Rabi model: lowest level of a sector

A doublet (σz = ±1, σ₊ = σ₋† = |↑⟩⟨↓|) couples to an untruncated oscillator a. In units of a's quantum,
H = a†a + 0.1σz + 0.4(a + a†)(σ₊ + σ₋).
Enclose the lowest energy E among the states that H connects to |0,↑⟩ (no quanta).

Bounds, which may include a small safety margin, are rounded outwards (lower ones down, upper ones up). Gaps, misses and percentage errors come from the printed numbers.

aσ₋ annihilates |0,↑⟩, and a†σ₋ and a†σ₊ alternately generate |0,↑⟩, |1,↓⟩, |2,↑⟩, |3,↓⟩, |4,↑⟩, …. In this chain d(n) = ⟨n|H|n⟩ and β(n) = ⟨n−1|H|n⟩², counting sites from 0.
|2j,↑⟩: d(2j) = 2j + 0.1, β(2j) = 0.16(2j).
|2j+1,↓⟩: d(2j+1) = (2j+1) − 0.1 = 2j + 0.9, β(2j+1) = 0.16(2j+1).
Thus d = 0.1, 0.9, 2.1, 2.9, 4.1, 4.9, 6.1, 6.9, … and β = 0, 0.16, 0.32, 0.48, 0.64, 0.8, 0.96, 1.12, ….

For any weight q > 0, a link can lower the energy by at most qψ(n)² + (β/q)ψ(n−1)², by a completed square. So H ≥ diag R, with R(n) = d(n) − q(n) − β(n+1)/q(n+1) and q(0) = 0. The weights q(2j) = 0.8(2j) and q(2j+1) = 0.8(2j+1) give
R(2j) = 2j + 0.1 − 0.8(2j) − 0.2 = 0.4j − 0.1,
R(2j+1) = 2j + 0.9 − 0.8(2j+1) − 0.2 = 0.4j − 0.1.
So R = −0.1, −0.1, 0.3, 0.3, 0.7, … and E ≥ R(0) = −0.1.

Now keep sites 0 to 3 exact. Beyond site 3, R(n) ≥ R(4) = 0.7 ≥ x = −0.0921, so there the pivots of H − x, eliminated inwards by p(n) = d(n) − x − β(n+1)/p(n+1), are at least q(n). From q(4) = 3.2, rounding down:
p(3): 2.9921 − 0.64/3.2 → 2.7921
p(2): 2.1921 − 0.48/2.7921 → 2.0201
p(1): 0.9921 − 0.32/2.0201 → 0.8336
p(0): 0.1921 − 0.16/0.8336 → 0.0001
All are positive, so E ≥ −0.0921. The state ψ = (100, −48, 13, −3) has Σψ² = 12482 and Σdψ² = 1000 + 2073.6 + 354.9 + 26.1 = 3454.6, and the links subtract 2(4800√0.16 + 624√0.32 + 39√0.48) ≥ 4600, so ⟨H⟩ ≤ (3454.6 − 4600)/12482 ≤ −0.0917.

The coupling lowers the level by S = d(0) − E ≈ 0.192. Each row is a separate certificate, whose pivots keep more digits than the worked ones.
last site kept | lower (pivots) | upper (chain cut there) | gap/S | time
1 | −0.101 | −0.065 | 0.19 | 3 ms
2 | −0.0924 | −0.0896 | 0.015 | 3 ms
3 | −0.09196 | −0.09178 | 9.4e-4 | 3 ms
4 | −0.0919179 | −0.0919112 | 3.5e-5 | 3 ms
5 | −0.09191670 | −0.09191646 | 1.3e-6 | 3 ms
6 | −0.0919166455 | −0.0919166394 | 3.2e-8 | 4 ms

The bound −0.1 misses by 4.2% of S, of which 76% is ⟨R⟩ − R(0) and 24% the dropped squares. Uncertified, ⟨a†a⟩ ≈ 0.216 and ⟨σz⟩ ≈ 0.630.

Second-order perturbation theory about site 0 gives 0.1 − 0.16/0.8 ≈ −0.1000, which is too low by 4.2% of S. Fourth order adds (0.16/0.8²)(0.16/0.8 − 0.32/2) ≈ 0.0100, and the sum, −0.0900, is too high by 1.0% of S. Without the even links (rotating-wave approximation) the lowest level is in the pair |0,↑⟩, |1,↓⟩, at 0.5 − √(0.4² + 0.16) ≈ −0.0657, which is too high by 14% of S.

With the couplings scaled by λ, new round weights, and the miss and S taken from each row's upper bound:
λ | bound from the least R | E | its miss/S
0.25 | 0.0875000 | [0.0875384, 0.0875385] | 0.31%
0.5 | 0.050000 | [0.050589, 0.050590] | 1.2%
1.5 | −0.3500 | [−0.3168, −0.3167] | 8.0%
2 | −0.7000 | [−0.6168, −0.6167] | 12%
3 | −1.5000 | [−1.4366, −1.4365] | 4.1%